Pairing of 35 active electrons in shells of a spherical metal cluster: quasi-spin bounds

Above 16 frozen levels, the model keeps four levels (4s, 1k, 2h, 3f) at ε = 0, 0.6, 1, 3 (in model units), with room for 1, 17, 11, 7 time-reversed pairs. Of the 35 electrons, one in 1k stays unpaired (seniority 1), and its fixed energy 0.6 is left out. With p_j pairs in level j, and S₊ = Σ S_j₊ creating a pair in any state,
H = 1.2 p₂ + 2 p₃ + 6 p₄ − G S₊S₋, G = 0.4.
Bound the lowest energy E in this sector.

Bounds are rounded outwards (lower ones down, upper ones up), and the terms that go into them to the safe side. Gaps come from the printed numbers, unless stated otherwise.

Blocking leaves Ω = 1, 16, 11, 7 places for 17 pairs. The levels are quasi-spins 1/2, 8, 11/2, 7/2, with S_j₊S_j₋ = p_j(Ω_j − p_j + 1). The Fermi sea p = (1, 16, 0, 0) gives E ≤ 19.2 − 0.4·(1·1 + 16·1) = 12.4. The total quasi-spin is ≤ 35/2, so its Casimir gives S₊S₋ ≤ 17·19 = 323 and E ≥ 19.2 − 0.4·323 = −110. The state φ that attains 323 fills each level to 17/35, and has energy (17/35)·83.2 − 129.2 ≤ −88.7.

Pair vibrations (RPA). Close the lowest two levels, with 17 pairs and energy 19.2. Let b = S_j₋/√Ω_j above and S_j₊/√Ω_j below. Then b†b is at most the number of excitations and [b, b†] ≤ 1, so Bogoliubov's sum of squares for true bosons, if stable, still bounds H from below. Give the bosons the coupling 0.014, and bound the other 0.386 of G by the Casimir. The modes solve
1/z + 16/(z − 1.2) + 11/(2 − z) + 7/(6 − z) = 1/0.014.
At z = 1.57 the left side is at most 0.7 + 43.3 + 25.6 + 1.6 < 1/0.014, so this chemical potential is stable, and the roots below that are ≤ 0.02 and 1.57. Their shifts from the closed levels give the zero-point energy, so E ≥ 19.2 − (0.02 − 0) − (1.57 − 1.2) − 0.386·323 ≥ −105.9.

Schur complement. The state φ draws 17 of 35 places without replacement, so its energy variance is (17·18/34)·[319.04/35 − (83.2/35)²] ≤ 31.19. Orthogonal to φ the quasi-spin is ≤ 33/2, so S₊S₋ ≤ 16·18 and H ≥ 19.2 − 0.4·288 = −96. With φ's energy rounded down, the lower root of (−88.79 − E)(−96 − E) = 31.19 gives E ≥ −99.1.

Two-level pieces. Write H as a sum of three pieces, each with one step of the spectrum and a share of G, so that E is at least the sum of their minima. With q pairs above level k, a piece is tridiagonal in q, for two quasi-spins that Perron–Frobenius makes maximal.
k | piece | quasi-spins | q | lowest ≥
1 | 1.2 q − 0.028 S₊S₋ | 1/2, 17 | 16 to 17 | 10.482
2 | 0.8 q − 0.076 S₊S₋ | 17/2, 9 | 0 to 17 | −18.095
3 | 4 q − 0.296 S₊S₋ | 14, 7/2 | 0 to 7 | −84.184
Piece 1 has diagonal (10.66, 11.832) and off-diagonal −0.028·(√306). Shifted by −10.482, its pivots are 0.178, 0.0022 > 0.
Piece 3 has diagonal (−60.384, −59.64, −57.712, −54.6, −50.304, −44.824, −38.16, −30.312) and off-diagonal −0.296·(√1428, √2496, √3150, √3360, √3120, √2448, √1386). Shifted by 84.184, its pivots are 23.8, 19.3, 15.1, 11.3, 7.94, 4.91, 2.34, 2.1 > 0.
Summing all three, E ≥ −91.80.

Barta. No off-diagonal element of H is positive, so E is at least the least local energy Hψ/ψ of any ψ > 0. With the amplitude Π x_j^p_j on each placement of the 17 pairs, Hψ/ψ = Σ 2ε_j p_j − G[17 + (Σ p_j/x_j)(Σ (Ω_j − p_j) x_j)]. For x = 1, 0.915, 0.861, 0.658, the five lowest of the 187 fillings p and the highest are
(0, 6, 11, 0): 29.2 − 0.4·(17 + 19.334·14.756) ≥ −91.72
(1, 5, 11, 0): 28 − 0.4·(17 + 19.24033·14.671) ≥ −91.71
(1, 6, 10, 0): 27.2 − 0.4·(17 + 19.172·14.617) ≥ −91.70
(1, 16, 0, 0): 19.2 − 0.4·(17 + 18.487·14.077) ≥ −91.70
(0, 7, 10, 0): 28.4 − 0.4·(17 + 19.265·14.702) ≥ −91.70
(1, 10, 0, 6): 48 − 0.4·(17 + 21.048·15.619) ≥ −90.30
So E ≥ −91.72.

The projected BCS state (S₁₊ + 0.92 S₂₊ + 0.87 S₃₊ + 0.65 S₄₊)¹⁷|blocked⟩/17! has a squared norm of about 2.07×10⁷, the t¹⁷ coefficient of (1 + t) (1 + 0.8464 t)¹⁶ (1 + 0.7569 t)¹¹ (1 + 0.4225 t)⁷. It has ⟨p⟩ ≈ 0.571, 8.45, 5.50, 2.48 and, from unrounded values, Σ 2ε_j⟨p_j⟩ ≤ 36.0077 and ⟨S₊S₋⟩ ≥ 317.4724, so E ≤ 36.0077 − 0.4·317.4724 ≤ −90.981. Barta's least and greatest local energies Hψ/ψ for a converged ψ > 0 (187 components, 20 ms) give −90.983 ≤ E ≤ −90.982, with ⟨p⟩ ≈ 0.572, 8.45, 5.48, 2.50. That upper bound is a gain of 103.382 on the sea, of which this projected state misses 0.00097%.

The column G = 0.4 gives the gap from each lower bound above to −90.982, as a share of that gain. The other two use their own gains, and retuned, unrounded bounds.
method | G = 0.1 | G = 0.4 | G = 1.6 | time
Casimir | 81% | 18% | 4.4% | <1 ms
bosons | 56% | 14% | 3.5% | 70 ms
Schur | 70% | 7.9% | 0.068% | <1 ms
two-level pieces | 9.9% | 0.79% | 0.047% | 30 ms
Barta | 6.9% | 0.71% | 0.044% | 30 ms